As–D stretches of the arsine cation, deuterated, with 3 quanta

In the arsine cation (SMILES [AsH3+]), take 3 As–D bonds that share their As atom (with D in place of H), and no other motion. With Δrᵢ a bond's extension and Morse parameters a = 1.55 Å⁻¹, let xᵢ = aᵢΔrᵢ ∈ ℝ, pᵢ = −i∂/∂xᵢ and yᵢ = 1 − exp(−xᵢ). Masses, angles and B3LYP/def2-TZVPP force constants, rounded, give in cm⁻¹

H = 20.6(p₁² + p₂² + p₃²) − 0.41(p₁p₂ + p₁p₃ + p₂p₃) + 32500(y₁² + y₂² + y₃²) − 990(y₁y₂ + y₁y₃ + y₂y₃).

With eigenvalues E₀ ≤ E₁ ≤ … counted by multiplicity, enclose the cluster E₁₀ to E₁₉, in which the bonds share 3 quanta. All claims are about this model, not about experiment.

Bounds, including derived ones and the highest Ritz value, are rounded outwards (lower ones down, upper ones up), and the fraction paid for each cross term is rounded up. Percentages come from the printed numbers.

Uncoupled, the Morse levels are 1636.460(v + ½) − 20.6(v + ½)². In products of those states the cluster's diagonal energies are 7099.1 for |300⟩, |030⟩, |003⟩; 7180.2 for |210⟩, |201⟩, |120⟩, |102⟩, |021⟩, |012⟩; 7220.8 for |111⟩. Moving one quantum gives elements such as ⟨300|H|210⟩ = −33.0, ⟨210|H|201⟩ = −19.8, ⟨210|H|120⟩ = −38.1 and ⟨210|H|111⟩ = −27.5; for harmonic bonds 1 and 2 with a single quantum it would be −0.205·39.72 − 495/39.72 = −20.6, where 39.72 is √(32500/20.6). The eigenvalues of this block are the usual local-mode estimate, and are not bounds.

To count levels, pay for each cross term out of its two squares (2|ab| ≤ a² + b²). That leaves 0.98 of the pᵢ² terms and 0.968 of the yᵢ² terms, so H is at least a sum of Morse oscillators with levels 1593.881(v + ½) − 20.188(v + ½)². It gives E₁₀ ≥ 6915, which is 134 too low. But it has just 20 states with at most 3 quanta, and the lowest of the others, |004⟩, proves E₂₀ ≥ 8347.4.

That is 1089 above the highest Ritz value in those 20 products, 7258.05, so Temple's inequality, with that Ritz vector's variance, gives E₁₉ ≥ 7257.54. For the other levels it would divide by spacings inside the cluster. Lehmann's method needs only the outer gap: if (H − λ)(H − 8347.4) is negative on a j-dimensional space, then E_(20−j) > λ. The table gives the distance between Lehmann's and Ritz's bounds before rounding (but with their floating-point margins), for three levels and for the widest in the cluster, which is also given relative to the cluster's spread of 209.

quanta in the basis | functions | E₀ | E₁₀ | E₁₉ | widest | widest/spread | time
≤ 3 | 20 | 2.4×10⁻⁵ | 0.37 | 0.50 | 0.73 | 0.35% | 50 ms
≤ 5 | 56 | 3.1×10⁻⁷ | 0.021 | 0.014 | 0.021 | 0.010% | 80 ms
≤ 7 | 120 | 3.2×10⁻⁷ | 0.00020 | 5.8×10⁻⁵ | 0.00020 | 9.6×10⁻⁵% | 200 ms
≤ 9 | 220 | 5.0×10⁻⁷ | 2.7×10⁻⁶ | 6.7×10⁻⁷ | 2.7×10⁻⁶ | 1.3×10⁻⁶% | 700 ms

The best enclosures are 2438.73694 ≤ E₀ ≤ 2438.73695 and the following. The last column is the Ritz state's weight on products with all quanta in one bond, uncertified.

level | enclosure | block's eigenvalue | which is | weight
E₁₀ | [7049.10857, 7049.10858] | 7049.282 | too high | 0.44
E₁₁, E₁₂ | [7075.80976, 7075.80977] | 7076.066 | too high | 0.78
E₁₃ | [7133.98192, 7133.98193] | 7134.292 | too high | 0.53
E₁₄, E₁₅ | [7161.10354, 7161.10355] | 7161.407 | too high | 0.14
E₁₆, E₁₇ | [7221.82455, 7221.82456] | 7222.031 | too high | 0.08
E₁₈ | [7238.40352, 7238.40353] | 7238.653 | too high | 0.00
E₁₉ | [7257.74581, 7257.74582] | 7258.003 | too high | 0.02

The same calculation encloses the lower clusters. The lowest 3 levels of a cluster span [59.499, 59.500] with 1 quantum, [44.787, 44.788] with 2 and [26.701, 26.702] with 3. So for these As–D bonds the span provably shrinks from 1 to 3 quanta.

Gaps and ratios use the printed bounds unless stated. Intermediate decimals and uncertified values are each rounded from full precision.